Weighted clusters for a compass–Γ-type model on the ruby lattice, K = (1, 1), Γ = −0.3

Spins 1/2 with Pauli matrices σ = (X, Y, Z) sit on the infinite ruby lattice (3.4.6.4). Its 2D cell has six sites (A1 to A6), and A4(0,1) is A4 shifted by (0,1) cells. Each cell's twelve bonds form two symmetry classes:
class 1, K₁ = 1: x-bonds A1–A2, A1–A6, A2–A6; y-bonds A3–A4, A3–A5, A4–A5 (making triangles)
class 2, K₂ = 1: z-bonds A1–A3, A1–A4(0,1), A2–A4(1,0), A2–A5, A3–A6(−1,0), A5–A6(0,−1) (making hexagons)
H = Σ K σᵞᵢσᵞⱼ + Γ Σ (σᵅᵢσᵝⱼ + σᵝᵢσᵅⱼ) counts each bond once, with Γ = −0.3. Here γ is the bond's own axis, and α and β are the other two. Bound the ground-state energy per site, e.

Bounds are rounded outwards (lower ones down, upper ones up). Gaps and percentages come from the printed numbers.

Let k₁, k₂ be the means of ⟨σᵞσᵞ⟩ over each class and g₁, g₂ those of ⟨σᵅσᵝ + σᵝσᵅ⟩ over each class. Then e = k₁ + k₂ − 0.3 g₁ − 0.3 g₂. A symmetry that permutes the bonds' axes permutes X, Y and Z with them, by a rotation that includes time reversal if the permutation is odd. One bond is diagonal in Bell states, with levels −1, −1, 1.6, 0.4. Term by term, e ≥ −2 × 1 = −2.0000.

Any state bounds e from above. These repeat a unit along the given cell vectors, perhaps with commuting or disjoint gates on top, so that interval arithmetic can evaluate them on the infinite lattice.
optimized unit | repeated by | e ≤
six unentangled spins | (1,0) (0,1) | −1.0658
six spins with 12 commuting gates exp(−iθSᶻSᶻ), one a bond, in local axes | (1,0) (0,1) | −1.1411
one 12-site cluster | (1,0) (1,−2) | −1.1446
one 12-site cluster joined by four 3-site gates | (1,0) (1,−2) | −1.1453

For Anderson's cluster bound, spread one cell's total couplings, 6 for k₁, 6 for k₂, −1.8 for g₁ and −1.8 for g₂, over the matching terms in a cluster, to make an operator W. Averaged over its symmetry copies, ⟨W⟩ = 6e in the ground state, so e ≥ λ/6 for its lowest eigenvalue λ. The weights can be tuned, and other terms added with weights that cancel over equivalent places, since neither changes that average. These are four of 28 clusters tried with tuned weights, each the best trade-off of bound and simplicity in its size range, except III, picked as a weaker contrast:
I, a square with two of its six neighbours: A1, A2, A5, A3, A4, A4(0,1)
II, A1 with two of its four neighbours and five further sites: A1, A2, A6, A3(1,0), A4(1,0), A5(1,0), A5, A5(0,1)
III, a square with four of its six neighbours: A1, A2, A5, A3, A4(1,0), A4(0,1), A6(−1,0), A6(0,−1)
IV, A1 with its four neighbours and six further sites: A1, A2, A6, A3, A4(0,1), A5, A5(0,1), A4, A3(0,1), A3(1,0), A4(1,0)

The table has certified lower bounds on e, with the number of free weights in brackets. The gap is from a row's best bound to the best trial state's energy, relative to that energy's magnitude, 1.1453.
cluster | sites | bonds by class | equal weights | tuned weights | added pair terms | gap | seconds
I | 6 | 4+3 | −1.2753 | −1.2224 (10) | −1.1898 (89) | 3.9% | 1
II | 8 | 6+4 | −1.2837 | −1.1847 (8) | −1.1594 (76) | 1.2% | 4
III | 8 | 2+6 | −1.4181 | −1.4024 (2) | −1.3987 (13) | 22% | 0.3
IV | 11 | 10+6 | −1.2255 | −1.1580 (14) | not run | 1.1% | 8
On IV, tuned weights close 84% of the gap from −1.2255. The 6 sites of I beat the 8 of III by 0.2089.

Number the sites of IV from 1 to 11. Each row's terms share its weight evenly.
for | terms | equal weight | mean in a ground state of that W | tuned weight
k₁ | 1–2, 1–3 | 1.2 | −0.119 | 2.3
k₁ | 2–3 | 0.6 | −0.134 | 1.02
k₁ | 4–6, 5–7 | 1.2 | −0.134 | 1.21
k₁ | 4–8, 5–9 | 1.2 | −0.211 | 0.67
k₁ | 6–8, 7–9 | 1.2 | −0.216 | 0.64
k₁ | 10–11 | 0.6 | −0.307 | 0.16
k₂ | 1–4, 1–5 | 2 | −0.926 | 2.48
k₂ | 2–6, 3–7 | 2 | −0.922 | 2.51
k₂ | 2–11, 3–10 | 2 | −0.918 | 1.01
g₁ | 1–2, 1–3 | −0.36 | 0.230 | −0.7
g₁ | 2–3 | −0.18 | 0.228 | −0.3
g₁ | 4–6, 5–7 | −0.36 | 0.183 | −0.66
g₁ | 4–8, 5–9 | −0.36 | 0.703 | −0.01
g₁ | 6–8, 7–9 | −0.36 | 0.700 | 0.01
g₁ | 10–11 | −0.18 | 0.143 | −0.14
g₂ | 1–4, 1–5 | −0.6 | 0.006 | −0.61
g₂ | 2–6, 3–7 | −0.6 | 0.008 | −0.63
g₂ | 2–11, 3–10 | −0.6 | 0.016 | −0.56
Equal weights let k₁ be −0.307 on 10–11 but −0.119 on the equivalent 1–2. Tuning gives these two terms the weights 0.16 and 1.2, and both means become −0.182 in a mixture of the tuned W's lowest states. With these rounded weights, interval Cholesky factorization proves W ≥ −6.9490, so e ≥ −1.1582. The table's −1.1580 comes from a separate certificate, with the weights tuned to seven decimals.

The best lower bound is the table's entry for IV with tuned weights, whose certificate isn't printed. So −1.1580 ≤ e ≤ −1.1453, which is 0.0795 to 0.0922 below the unentangled state's −1.0658. Diagonalizing 12 sites with periods (1,0) (1,−2) gives an uncertified −1.1471.
uncertified mean | optimum of cluster IV | best trial state | difference × coefficient in e
k₁ | −0.1820 | −0.1616 | 0.0204
k₂ | −0.8813 | −0.9011 | −0.0198
g₁ | 0.3025 | 0.2974 | 0.0015
g₂ | 0.0129 | −0.0220 | 0.0105
The last column adds up to 0.0126, which differs from cluster IV's gap of 0.0127 owing to rounding.

Retuning cluster II, without added terms, at other values of Γ gives these bounds, beside its uncertified means:
Γ | e ≥ | k₁ | k₂ | g₁ | g₂
−0.9 | −1.5123 | −0.19 | −0.68 | 0.57 | 0.14
−0.7 | −1.3830 | −0.21 | −0.76 | 0.50 | 0.09
−0.5 | −1.2741 | −0.22 | −0.81 | 0.43 | 0.07
−0.1 | −1.1248 | −0.21 | −0.90 | 0.13 | 0.07
0.1 | −1.1253 | −0.21 | −0.90 | −0.15 | −0.07
0.5 | −1.3577 | −0.12 | −0.76 | −0.74 | −0.22
Used as a trial state at another Γ, the original ground state has energy e + (g₁ + g₂)(Γ + 0.3), which can't be below that row's bound. Since e ≤ −1.1453, Γ = −0.1 gives g₁ + g₂ ≥ (−1.1248 + 1.1453)/0.2 ≥ 0.102 and Γ = −0.7 gives g₁ + g₂ ≤ (−1.3830 + 1.1453)/(−0.4) ≤ 0.595.